Building a superpotential for a stretched-exponential well, one function at a time

In the continuum in three dimensions, H = −∇² + V(r) (ħ = 1, mass ½), with V(r) = −e^(−√r). Bound the lowest level E with ℓ = 0 and with ℓ = 1 by factorizing H. Errors are relative to the binding energy.

Bounds are rounded outwards (lower ones down, upper ones up). Errors come from the printed numbers, unless stated otherwise.

For ℓ = 0 and any φ(r), let A = d/dr − 1/r + φ. On reduced radial functions H = A†A + L, where L = V + φ′ + 2φ/r − φ², so E ≥ inf L (Barta), as A†A ≥ 0. If the solution of Au = 0 has a finite norm and energy, it gives the upper bound ⟨L⟩. Maximizing inf L is a convex problem. Of 27 candidate terms, each step adds the one that does best and can be rounded and proved in interval arithmetic, with near ties going to the shorter formula. A few of the others, picked by rank, are compared with it, using unrounded and uncertified optima. The tables give each step's bounds, L at a few radii, and the time to round and prove the lower bound. Errors are measured from the middle of the node count's interval.

1. Alone, a constant leaves an error of 26%. Using 1/(20 + r) instead would make it 1.7 times as large, and using e^(−0.05r) instead would make it 1.9 times as large. With φ = 0.26, L = 0.52/r − 0.0676 − e^(−√r) ≥ −0.0732, tightest at r ≈ 3.7. Here u = r exp(−0.26r).
2. Adding r e^(−0.1r) removes 78% of the error. That gain would be 99% as large with e^(−0.5r), 83% with r/√(4 + r²) and under 1% with 1/r. With φ = 0.15 + 0.0327r e^(−0.1r), L = 0.3/r − 0.0225 + 0.0981e^(−0.1r) − 0.01308r e^(−0.1r) − 0.00106929r²e^(−0.2r) − e^(−√r) ≥ −0.0614, tightest at r ≈ 2.6 and 9.8. Here u = r exp(−0.15r + 3.27e^(−0.1r) + 0.327r e^(−0.1r)).
3. Adding r/√(4 + r²) removes 85% of the error. That gain would be 91% as large with r e^(−0.5r), 39% with r e^(−0.04r²) and under 1% with 1/r. With φ = 0.056 + 0.0234r e^(−0.1r) + 0.1226r/√(4 + r²), L = 0.112/r − 0.003136 + 0.0702e^(−0.1r) − 0.0049608r e^(−0.1r) − 0.00054756r²e^(−0.2r) + 0.3678/√(4 + r²) − 0.0137312r/√(4 + r²) − e^(−√r) − 0.00573768r²e^(−0.1r)/√(4 + r²) − 0.01503076r²/(4 + r²) − 0.1226r²/(4 + r²)^(3/2) ≥ −0.05848, tightest at r ≈ 3.4 and 8.1.
4. Adding r/√(25 + r²) removes 38% of the error. That gain would be 87% as large with 1/(2 + r). With φ = 0.063 + 0.0091r e^(−0.1r) + 0.1117r/√(4 + r²) + 0.0667r/√(25 + r²), φ′ = 0.00091(10 − r)e^(−0.1r) + 0.4468/(4 + r²)^(3/2) + 1.6675/(25 + r²)^(3/2) and L ≥ −0.05829, tightest at r ≈ 7.3 and ∞.

A validated node count gives −0.05797746 < E < −0.05797745.
step | lower | error | upper | error | L(0.8) | L(2.9) | L(5.4) | L(9.2) | L(20) | time
1 | −0.0732 | 26% | −0.0559 | 3.6% | 0.1736 | −0.0704 | −0.0692 | −0.0592 | −0.0530 | 7 ms
2 | −0.0614 | 5.9% | −0.05775 | 0.39% | 0.0240 | −0.0612 | −0.0594 | −0.0613 | −0.0489 | 20 ms
3 | −0.05848 | 0.87% | −0.057957 | 0.035% | −0.05699 | −0.05840 | −0.05830 | −0.05839 | −0.04864 | 70 ms
4 | −0.05829 | 0.54% | −0.0579731 | 0.0075% | −0.05403 | −0.05823 | −0.05826 | −0.05823 | −0.05549 | 0.1 s

Refitting without one term multiplies the final unrounded error by 160 (a constant), 17 (r e^(−0.1r)), 10 (r/√(4 + r²)) and 1.6 (r/√(25 + r²)). At step 3 the dual optimum (uncertified), the lowest-energy distribution that these terms can't rule out, puts probabilities 0.047, 0.430 and 0.523 at r ≈ 1.02, 3.45 and 8.03. Its ⟨r⟩ ≈ 5.73 and ⟨V⟩ ≈ −0.115 compare with the true 6.00 and −0.115.

For ℓ = 1, L = V + φ′ + 4φ/r − φ².

1. Alone, 1/(50 + r) leaves an error of 30%. Using e^(−0.02r) instead would make it 1.4 times as large, and using 1/√r instead would make it 5.2 times as large. With φ = 10/(50 + r), L = −e^(−√r) + 40/(r(50 + r)) − 110/(50 + r)² ≥ −0.00624, tightest at r ≈ 11. Here u = r² (50 + r)⁻¹⁰.
2. Adding e^(−0.2r) removes 85% of the error. That gain would be 91% as large with 1/(5 + r). With φ = 10.07/(50 + r) − 0.076e^(−0.2r), L = −0.304e^(−0.2r)/r + 0.0152e^(−0.2r) − e^(−√r) − 0.005776e^(−0.4r) + 40.28/(r(50 + r)) + 1.53064e^(−0.2r)/(50 + r) − 111.4749/(50 + r)² ≥ −0.00502, tightest at r ≈ 6.6 and 19. Here u = r² (50 + r)^(−10.07) exp(−0.38e^(−0.2r)).
3. Adding r e^(−0.0025r²) removes 45% of the error. That gain would be 30% as large with r/√(25 + r²). With φ = 10.4/(50 + r) − 0.086e^(−0.2r) − 0.00051r e^(−0.0025r²), φ′ = −10.4/(50 + r)² + 0.0172e^(−0.2r) + 0.00000255(r² − 200)e^(−0.0025r²) and L ≥ −0.00492, tightest at r ≈ 7.2 and 28.

A validated node count gives −0.00479974 < E < −0.00479973.
step | lower | error | upper | error | L(4) | L(9.4) | L(16) | L(27) | L(50) | time
1 | −0.00624 | 30% | −0.00466 | 2.9% | 0.01213 | −0.00615 | −0.00569 | −0.00485 | −0.00385 | 9 ms
2 | −0.00502 | 4.6% | −0.0047912 | 0.18% | −0.00283 | −0.00488 | −0.00498 | −0.00486 | −0.00394 | 30 ms
3 | −0.00492 | 2.5% | −0.0047942 | 0.12% | −0.00273 | −0.00488 | −0.00492 | −0.00492 | −0.00437 | 60 ms

At step 3 the dual optimum (uncertified), the lowest-energy distribution that these terms can't rule out, puts probabilities 0.276, 0.244 and 0.480 at r ≈ 7.16, 16.9 and 27.8. Its ⟨r⟩ ≈ 19.4 and ⟨V⟩ ≈ −0.0255 compare with the true 17.9 and −0.0259.

These factorizations alone put the excitation energy between 0.05305 and 0.05350.